Closed-form bounds for a C₁₄H₁₂ hydrocarbon with two hexagons in the Hubbard model

The molecule is C₁₄H₁₂, with the SMILES C=Cc1cc2ccccc2cc1C=C. Its 14 carbons, numbered in that order, have one π orbital each, and the 15 bonds are 1–2–…–14, 3–12 and 5–10. The Hamiltonian is H = −t Σ hᵢⱼ + U Σ nᵢ↑nᵢ↓, where hᵢⱼ = Σσ (c†ᵢσ cⱼσ + h.c.) hops along a bond. Here t = 1 and U = 8, so energies are in units of t.

We bracket E₀, the lowest energy of this finite lattice model with 14 π electrons, from the bond graph and its spectrum. Working figures are rounded, while bounds come from interval arithmetic.

Bounds are rounded outwards (lower ones down, upper ones up), and working figures to the nearest. Gaps and percentages come from the printed bounds.

The graph is bipartite, with the seven atoms 1, 3, 5, 7, 9, 11 and 13 on one sublattice and seven on the other, so by Lieb's theorem the ground state has spin 0. Its adjacency matrix A has no zero eigenvalues, and the eigenvalues are ±x, where y = x² solves y⁷ − 15y⁶ + 85y⁵ − 234y⁴ + 334y³ − 241y² + 78y − 9 = 0. So x = 2.391, 1.913, 1.473, 1.240, 1.129, 0.594 and 0.536. Dropping the repulsion gives E₀ ≥ −2Σx ≥ −18.552.

Langer and Mattis's bound splits H − 28 by spin, into two copies of Tσ + 2Σsᵢ(nᵢσ − ½), where Tσ is one spin's hopping and sᵢ = 2nᵢ,−σ − 1 = ±1 is conserved. With s the diagonal matrix of those signs, each is at least −½tr√(A² + 4 − 2(As + sA)). Changing sign on one sublattice reverses only the last term, so by concavity it can be dropped:
E₀ ≥ 28 − tr√(A² + 4) ≈ 28 − 2(3.117 + 2.768 + 2.484 + 2.353 + 2.297 + 2.086 + 2.071) = −6.352, and the certified bound is E₀ ≥ −6.352.

Counting closed walks avoids the eigenvalues. From tr A² = 30, Jensen's inequality gives E₀ ≥ 28 − 14√(15/7 + 4) ≥ −6.699. The graph has 15 bonds, 20 two-bond paths, 27 three-bond paths, four three-armed stars and two 6-cycles, so tr A⁴ = 2×15 + 4×20 = 110 and tr A⁶ = 2×15 + 12×20 + 6×27 + 12×4 + 12×2 = 504. The Gauss rule with these moments of y = x² has nodes at the roots of 160y² − 939y + 755, 0.962 and 4.907, with weights 9.809 and 4.191. It can only overestimate √(y + 4), whose fourth derivative is negative, so E₀ ≥ −6.358, which recovers 98% of the 0.347 that Jensen lost.

For upper bounds, let the two spins fill the negative levels of −A with opposite staggered potentials ±Δ. At Δ = 3.7, with ω = √(x² + Δ²), each eigenvalue ±x contributes −x²/ω to the hopping energy and Δ/ω to the total staggered moment.

x | eigenvalues | ω | x²/ω | Δ/ω
2.391 | 2 | 4.405 | 1.298 | 0.840
1.913 | 2 | 4.165 | 0.879 | 0.888
1.473 | 2 | 3.982 | 0.545 | 0.929
1.240 | 2 | 3.902 | 0.394 | 0.948
1.129 | 2 | 3.868 | 0.330 | 0.957
0.594 | 2 | 3.747 | 0.094 | 0.987
0.536 | 2 | 3.739 | 0.077 | 0.990

The hopping energy is −7.234, and the moment per atom is m = 0.9341. Each atom's double occupancy is (1 − mᵢ²)/4, and uneven moments only lower the total, so this spin-density wave's repulsion is at most 28(1 − m²) ≈ 3.569, and E₀ ≤ −3.664. A self-consistent unrestricted determinant reaches −3.674, with |n↑ − n↓| = 0.97 (1, 14), 0.94 (2, 4, 6, 7, 8, 9, 11, 13) and 0.91 (3, 5, 10, 12) on the atoms in brackets.

A product of singlets puts the six-electron ground state on the hexagon {3, 4, 5, 10, 11, 12} (at most −2.0481) and the two-electron one on 1–2, 6–7, 8–9 and 13–14 (4 − √20 = −0.4721 each). The other five bonds average to zero, so E₀ ≤ −3.936.

With the product of singlets, −6.352 ≤ E₀ ≤ −3.936, a gap of 61% of that state's binding energy from separate atoms. Redoing the closed-form constructions at other U, with Δ retuned (to 0, the free determinant, for U ≤ 2), gives:

U | E₀ ≥ | ≤ spin-density wave | ≤ product of singlets | gap to the best of these
0.5 | −16.909 | −16.801 | −14.337 | 0.64%
1 | −15.469 | −15.051 | −12.847 | 2.8%
2 | −13.114 | −11.551 | −10.353 | 14%
4 | −9.860 | −6.897 | −6.982 | 41%
16 | −3.561 | −1.863 | −2.045 | 74%